Rydberg blockade on a 7-site patch of the square lattice, at detuning Δ = 0

7 atoms sit on a square grid of spacing 1 (dots are empty):
  .  1  2
  .  3  4
  5  6  7
A radius of 1.6 blockades 13 pairs: 1–2, 1–3, 1–4, 2–3, 2–4, 3–4, 3–5, 3–6, 3–7, 4–6, 4–7, 5–6, 6–7. No such pair may be doubly excited. In units of half the Rabi frequency, H = −Σ σˣᵢ − Δk on the allowed configurations, where k counts excited atoms and Δ = 0. Bound the lowest energy E₀.

Bounds, including those on Hψ/ψ, ⟨k⟩ and the cliques' levels, are rounded outwards (lower ones down, upper ones up). Widths come from the printed bounds.

Keeping the blockade only inside the cliques {1,2}, {3,4,6,7}, {5} enlarges the space, which can only lower the energy. Each clique is then a superatom whose drive grows as √size, with lowest level −√4 = −2, −√2 > −1.415 and −√1 = −1, so E₀ ≥ −2 − 1.415 − 1 = −4.415.

Off-diagonal elements are ≤ 0, so E₀ ≥ min Hψ/ψ for any ψ > 0 (Barta). The N(k) configurations with k excitations leave at most F(k) atoms free to be excited. Take ψ = 0.65ᵏ. Then Hψ/ψ (last column) is lowest for an excited set that leaves the most free:
k | N | such a set | its free atoms | F | −k/0.65 − 0.65F ≥
0 | 1 | {} | {1…7} | 7 | −4.55
1 | 7 | {5} | {1,2,4,7} | 4 | −4.14
2 | 8 | {5,7} | {1,2} | 2 | −4.38
3 | 2 | {1,5,7} | {} | 0 | −4.62
So this ψ gives E₀ ≥ −4.62. From above, ψ = 0.6ᵏ weights the rows by N×0.36ᵏ ≈ 1, 2.52, 1.04, 0.0933. The unrounded weights give ⟨k⟩ ≥ 1.048, so E₀ ≤ −(2/0.6)⟨k⟩ ≤ −3.49.

Now let ψ be any function of k. Barta gives E₀ ≥ −4.34 if every ratio r(k) = ψ(k+1)/ψ(k) has F(k)r(k) ≤ 4.34 − k/r(k−1). Rounding each down:
  r(0) = 4.34/7 → 0.62
  r(1) = (4.34 − 1/0.62)/4 → 0.681
  r(2) = (4.34 − 2/0.681)/2 → 0.701
and finally 4.34 − 3/0.701 ≈ 0.060 ≥ 0. This is a tridiagonal eigenproblem with squared off-diagonals (k+1)F(k) = 7, 8, 6. Rayleigh's upper bound replaces F(k) by its mean (k+1)N(k+1)/N(k), giving 7, 2²×8/7 ≈ 4.57, 3²×2/8 ≈ 2.25.

Or each excited atom brings its own factor:
atoms | neighbours | factor | true occupation ≈
5 | 5: {3,6} | 0.87 | 0.38
1, 2 | 1: {2,3,4} | 0.64 | 0.21
7 | 7: {3,4,6} | 0.8 | 0.33
6 | 6: {3,4,5,7} | 0.42 | 0.06
4 | 4: {1,2,3,6,7} | 0.35 | 0.04
3 | 3: {1,2,4,5,6,7} | 0.25 | 0.01
Of the 18 configurations, none is worse than the first of these three:
  {4,5} excited, none free: −1/0.35 − 1/0.87 ≥ −4.007
  {3} excited, none free: −1/0.25 ≥ −4.000
  none excited, all free: −2×0.64 − 0.25 − 0.35 − 0.87 − 0.42 − 0.8 ≥ −3.970
So E₀ ≥ −4.007, against −4.62 with one factor.

Barta's and Rayleigh's bounds, each optimized separately, with parameters counted after symmetry and widths relative to the 3.70872 that driving provably gains:
  ψ(k), from the two tridiagonal eigenvalues (3 parameters): [−4.3315, −3.5451], 21%
  a factor per excited atom (6 parameters): [−3.9683, −3.7012], 7.2%
  × a function of k (8 parameters): [−3.7679, −3.7071], 1.6%
  × a factor per free atom (10 parameters): [−3.7159, −3.7086], 0.20%
  × pair factors at distance 2 in the blockade graph (12 parameters): [−3.70873, −3.70872], <0.001%
  eigenvector (all 18 configurations): [−3.70873, −3.70872]

Eigenvectors also give E₀ ≥ −3.4168 at Δ = −0.25 and −4.0424 at 0.25. By concavity in Δ, the ground state's ⟨k⟩ lies between 4(3.70872 − 3.4168) = 1.16768 and 4(4.0424 − 3.70872) = 1.33472.